Ising model on the trellis lattice, with J₁, J₂, J₂′, J₃ and J₆

The infinite trellis lattice has sites (0,0), (0,1), repeated with periods (2,0) and (1,2), with metric R² = x² + 3y². Each site has a spin σ = ±1, and H = Σ J σᵢσⱼ, counting each pair once, with couplings labelled by symmetry class.

class | R² | example | pairs per site
1 | 3 | (0,0) to (0,1) | 1/2
2 | 4 | (1,−1) to (0,0) | 1
2′ | 4 | (0,0) to (2,0) | 1
3 | 7 | (0,0) to (2,1) | 1
6 | 16 | (0,0) to (4,0) | 1

Bound the ground-state energy per site, E₀, for (J₁, J₂, J₂′, J₃, J₆) = (3, −2, 2, −2, 2), (−8, −5, 1, 2, 6), (−3, 1, 2, 1, 1), (3, 1, 1, −3, 1) and (−10, 3, −7, 1, 1).

With spatial averages C = ⟨σᵢσⱼ⟩, the energy per site is E = (1/2)J₁C₁ + J₂C₂ + J₂′C₂′ + J₃C₃ + J₆C₆. An inequality that holds in every state of a small cluster can be averaged over all the cluster's symmetry images. That makes it a linear constraint on these moments in any configuration, periodic or not. Below, a, b, c, … are the values on a cluster's sites, in order, and brackets give the classes of their pairs. Each step adds a constraint that the last optimum violates, and minimizes E again. The steps were picked from a wider search, with the final certificate known.

For (3, −2, 2, −2, 2), E = (3/2)C₁ − 2C₂ + 2C₂′ − 2C₃ + 2C₆. Term by term, E ≥ −19/2 at the moments (C₁, C₂, C₂′, C₃, C₆) = (−1, 1, −1, 1, −1).
On the equilateral triangle a (1,−1), b (0,0), c (2,0) [ab, ac in class 2; bc in 2′], ⟨(b+c−a)²⟩ = 3 − 4C₂ + 2C₂′ ≥ 1, as the sum is odd, so L₁ = 1 − 2C₂ + C₂′ ≥ 0. It was −2 at the last optimum; now linear programming gives E ≥ −15/2 at (−1, 0, −1, 1, −1).
On the triangle a (−2,0), b (2,0), c (0,1) [ac, bc in 3; ab in 6], (a+b−c)² ≥ 1 gives L₂ = 1 − 2C₃ + C₆ ≥ 0. It was −2; now E ≥ −11/2 at (−1, 0, −1, 0, −1).
On (0,0), (2,0), (0,1) [ac in 1; ab in 2′; bc in 3], (a+b+c)² ≥ 1 gives L₃ = 1 + C₁ + C₂′ + C₃ ≥ 0. It was −1; now E ≥ −9/2 at (−1, 1/2, 0, 0, −1).
The certificate is E + 9/2 = L₁ + (3/2)L₂ + L₃ + (1/2)(1 + C₁) + (1/2)(1 + C₆), in which no term is negative. From above, a search of periodic cells suggests σ = −1 only where 2x − 3y ≡ 0, 1, 5, 12 mod 16 (8-site cell). Per cell 4 of 4, 2 of 8, 4 of 8, 4 of 8 and 8 of 8 pairs are antiparallel, which matches the optimum, so E₀ = −9/2.
Relative to the ordering energy (a uniformly random configuration’s energy minus this one’s), 9/2, the gap went 111%, 67%, 22%, 0, and dropping one constraint reopens it to 33% (L₁), 67% (L₂) or 22% (L₃). For general couplings the multipliers are −J₂/2 on L₁, (J₂ + 2J₂′ − 2J₃)/4 on L₂, (J₂ + 2J₂′)/2 on L₃, (J₁ − J₂ − 2J₂′)/2 on (1 + C₁) and (2J₃ + 4J₆ − J₂ − 2J₂′)/4 on (1 + C₆). Varying J₃ alone, the proof holds for −3 ≤ J₃ ≤ 1. Below −3 the structure is beaten by σ = −1 only where 2x − y ≡ 0, 3 mod 8 (4-site cell), with moments (−1, 0, −1, 1, 1).

For (−8, −5, 1, 2, 6), E = −4C₁ − 5C₂ + C₂′ + 2C₃ + 6C₆. With L₁ to L₃, E ≥ −16 at (1, 1, 1, −1, −1).
On the sites of L₃, (b+c−a)² ≥ 1 gives L₄ = 1 − C₁ − C₂′ + C₃ ≥ 0. It was −2; now E ≥ −13 at (1, 0, −1, −1, −1).
On (−2,0), (0,0), (2,0) [ab, bc in 2′; ac in 6], (a+b+c)² ≥ 1 gives L₅ = 1 + 2C₂′ + C₆ ≥ 0. It was −2; now E ≥ −25/2 at (1, 1/2, 0, 0, −1).
The certificate is E + 25/2 = (5/2)L₁ + 2L₄ + (1/4)L₅ + 2(1 − C₁) + (23/4)(1 + C₆). Take σ = −1 only where 2x − y ≡ 0, 3, 4, 15 mod 16 (8-site cell). Per cell 0 of 4, 2 of 8, 4 of 8, 4 of 8 and 8 of 8 pairs are antiparallel, which matches the optimum, so E₀ = −25/2.
Relative to the ordering energy, 25/2, the gap went 28%, 4.0%, 0, and dropping one constraint reopens it to 20% (L₁), 28% (L₄) or 4.0% (L₅). As C₂ = 1/2 − (1/2)L₁ + (1/4)L₅ − (1/4)(1 + C₆), any configuration within ε of E₀ has 1/2 − (1/5)ε ≤ C₂ ≤ 1/2 + ε.

For (−3, 1, 2, 1, 1), E = −(3/2)C₁ + C₂ + 2C₂′ + C₃ + C₆. With L₁ to L₅, E ≥ −9/2 at (1, −1, −1, −1, 1).
On the sites of L₁, (a+b+c)² ≥ 1 gives L₆ = 1 + 2C₂ + C₂′ ≥ 0. It was −2; now E ≥ −7/2 at (1, 0, −1, −1, 1).
The certificate is E + 7/2 = (1/2)L₄ + L₅ + (1/2)L₆ + (1 − C₁) + (1/2)(1 + C₃). Take σ = −1 only where 2x − y ≡ 0, 7 mod 8 (4-site cell). Per cell 0 of 2, 2 of 4, 4 of 4, 4 of 4 and 0 of 4 pairs are antiparallel, which matches the optimum, so E₀ = −7/2.
Relative to the ordering energy, 7/2, the gap went 29%, 0, and dropping one constraint reopens it to 14% (L₄), 57% (L₅) or 29% (L₆). For general couplings the multipliers are (J₂ − 2J₂′ + 4J₆)/2 on L₄, J₆ on L₅, J₂/2 on L₆, (2J₂′ − J₁ − J₂ − 4J₆)/2 on (1 − C₁) and (2J₂′ + 2J₃ − J₂ − 4J₆)/2 on (1 + C₃). Varying J₃ alone, the proof holds for J₃ ≥ 1/2. Below 1/2 the structure is beaten by σ = −1 only where 2x − 3y ≡ 0, 1, 4, 13 mod 16 (8-site cell), with moments (1, −1/2, 0, 0, −1).

For (3, 1, 1, −3, 1), E = (3/2)C₁ + C₂ + C₂′ − 3C₃ + C₆. With L₁ to L₆, E ≥ −9/2 at (−1, 0, −1, 1, 1).
The certificate is E + 9/2 = L₂ + (1/2)L₆ + (3/2)(1 + C₁) + (1/2)(1 + C₂′) + (1 − C₃). Take σ = −1 only where 2x − y ≡ 0, 3 mod 8 (4-site cell). Per cell 2 of 2, 2 of 4, 4 of 4, 0 of 4 and 0 of 4 pairs are antiparallel, which matches the optimum, so E₀ = −9/2.
Relative to the ordering energy, 9/2, dropping one constraint reopens the gap to 33% (L₂) or 22% (L₆). The simpler choice of σ = +1 everywhere has moments (1, 1, 1, 1, 1), so the certificate's nonzero terms are L₆ = 4, 1 + C₁ = 2 and 1 + C₂′ = 2, and it lies (1/2)·4 + (3/2)·2 + (1/2)·2 = 6 above the lower bound.

For (−10, 3, −7, 1, 1), E = −5C₁ + 3C₂ − 7C₂′ + C₃ + C₆. With L₁ to L₆, E ≥ −13 at (1, −1, 1, 1, 1).
The certificate is E + 13 = L₂ + 3L₄ + 2(1 − C₁) + 3(1 + C₂) + 4(1 − C₂′). Take σ = −1 only where x ≡ 0 mod 2 (4-site cell). Per cell 0 of 2, 4 of 4, 0 of 4, 0 of 4 and 0 of 4 pairs are antiparallel, which matches the optimum, so E₀ = −13.
Relative to the ordering energy, 13, dropping one constraint reopens the gap to 15% (L₂) or 31% (L₄). The simpler choice of σ = +1 everywhere has moments (1, 1, 1, 1, 1), so the certificate's nonzero term is 1 + C₂ = 2, and it lies 3·2 = 6 above the lower bound.

The searches whose results were kept took 0.5 s.